Two-orbital bosons with pair exchange on the diamond lattice at filling 1

Each site of the infinite diamond lattice holds any number of bosons a and b, with n = n_a + n_b. A site has 4 neighbours.
H = −Σ_⟨ij⟩ K_ij + Σ u_i, with K_ij = a_i†a_j + b_i†b_j + h.c. and u = 12n(n − 1) − 2(a†² + b†²)(a² + b²).
Bound e, the lowest energy per site at mean density ⟨n⟩ = 1.

Bounds and percentage ranges are rounded outwards (lower ends down, upper ends up). Gaps and other percentages come from the printed numbers.

Anderson's bound writes H as a sum of overlapping cluster Hamiltonians h, each at least its lowest level. A chemical potential handles the density: replacing u by v = u − n shifts e by −1. Each h conserves N = Σ n, so small N can be diagonalized (levels at or near the minimum are rounded down, to certified floors). For the tail of large N, h is bounded by a sum of one-site floors, since ±K_ij ≤ n_i + n_j, and (a†² + b†²)(a² + b²) ≤ n² gives u ≥ −12n + 10n².
A bond has h = −K₁₂ + ¼(v₁ + v₂). On |b, b⟩, |a, b⟩, |a, a⟩, |b², 0⟩, |ab, 0⟩, |a², 0⟩ (symmetrized) it is [−1/2, 0, 0, −2, 0, 0; 0, −1/2, 0, 0, −2, 0; 0, 0, −1/2, 0, 0, −2; −2, 0, 0, 9/2, 0, −1; 0, −2, 0, 0, 11/2, 0; 0, 0, −2, −1, 0, 9/2]. For N = 0…2 the lowest levels are 0, −1.25, −1.3285. For whole n the floor is 2.5n² − 4.25n ≥ 3n − 4.75 on each end, so h ≥ 3N − 9.5, which is at least −0.5 from N = 3 on. So e ≥ 1 + 2 × (−1.3285) ≥ −1.657.

For the star of bonds around a site, let h be 0.7u − 4.91n at the centre, plus the mean of 0.3u − 0.68n − 2K over its 4 neighbours. For N = 0…10 the lowest levels are 0, −5.112, −5.717, −6.079, −6.31, −6.3174, −5.724, −4.853, −3.806, −2.419, −0.448. For whole n the floor is 7n² − 15.31n ≥ 2n − 10.31 on the centre and 0.75n² − 1.57n ≥ 2n − 4.14 on each of 4 tips, so h ≥ 2N − 26.87, which is at least −4.87 from N = 11 on. The stars add up to H with u replaced by u − 5.59n, so e ≥ 5.59 − 6.3174 ≥ −0.728.

Trial states bound e from above. The best Gutzwiller product of one-site states that was found has probabilities P(0), P(1), … ≈ 0.056, 0.889, 0.055, <0.001, … with a condensate amplitude of 0.53. From its unrounded amplitudes, on-site energy 1.0023 and hopping −1.1246 give e ≤ −0.122. Products of clusters of 2 sites, holding 1/4 of the bonds, give −0.183. Those of 3 sites, holding 1/3 of the bonds, give −0.205. A pair gas starts from n = 1 everywhere, each site in its lowest state, with energy 0. Exciting a bond to the normalized first-order correction to its two sites costs Δ = 240/13, with matrix element τ = 1.961. Let ψ be the square root of a distribution that excites disjoint bonds with weight y² each, y = 0.099. As ψ ≥ 0 and no off-diagonal element of H is positive, other hops can be dropped, and a bond that is excited with probability w adds at most w(Δ − 2τ/y). The monomer–dimer recursion gives w ≥ 0.009178. With 2 bonds per site that adds at most −0.388, so e ≤ −0.388.

In the table, a cluster's bonds first have equal weights within a class, each with its share of its ends. Then each u, n and bond gets its own weight. The chemical potential is optimized for every entry. Sectors up to the listed N are certified one by one, on symmetric states, which hold the lowest level by Perron–Frobenius. Gaps from the reweighted bounds to −0.388 are relative to T = 0.727, the size of the retained hopping energy in the pair gas.
clusters | sites | N ≤ | states in the largest sector | e ≥ (equal) | e ≥ (reweighted) | gap | seconds
bonds | 2 | 18 | 670 | −1.657 | −1.657 | 175% | 0.3
pairs of adjacent bonds | 3 | 6 | 246 | −1.153 | −1.088 | 96% | 0.2
stars | 5 | 11 | 10390 | −0.790 | −0.728 | 47% | 3
hexagons | 6 | 11 | 59908 | −0.881 | −0.881 | 68% | 6

Once averaged over the lattice's symmetries, a state has the same ⟨n⟩, ⟨u⟩ and ⟨K⟩ throughout each class, and reweighting exploits that. The optimum of the equally weighted stars has these uncertified averages:
part | averages | its best share of the class's u or K
α: 1 site of degree 4 | ⟨n⟩ = 1.00, ⟨u⟩ = 1.19 | 0.70
β: 4 sites of degree 1 | ⟨n⟩ = 1.00, ⟨u⟩ = 0.64 | 0.30
4 bonds α–β | ⟨K⟩ = 0.85 | 1.00
After reweighting, ⟨u⟩ = 0.99 on sites and ⟨K⟩ = 0.86 on bonds. Leaving the weights of n or of u unoptimized gives −0.748 or −0.790. With all weights free, also making equivalent sites agree on every P(n) up to n = 4 gives −0.725. At the reweighted optimum (−0.728) the 5-site cluster has N = 5. Thus −0.725 ≤ e ≤ −0.388, and the Gutzwiller bound is too high by 36% to 83% of T.

With the hopping scaled by s, using reweighted stars:
s | e ≥ | Gutzwiller e ≤
1/4 | −0.032 | 0.000
1/2 | −0.145 | 0.000
3/4 | −0.369 | 0.000
5/4 | −1.222 | −0.510
3/2 | −1.829 | −1.049
2 | −3.269 | −2.380
As e is concave in s, the true hopping energy at s = 1 is at least (−3.269 + 0.388)/1 = −2.881 and at most (−0.388 + 0.145)/0.5 = −0.486.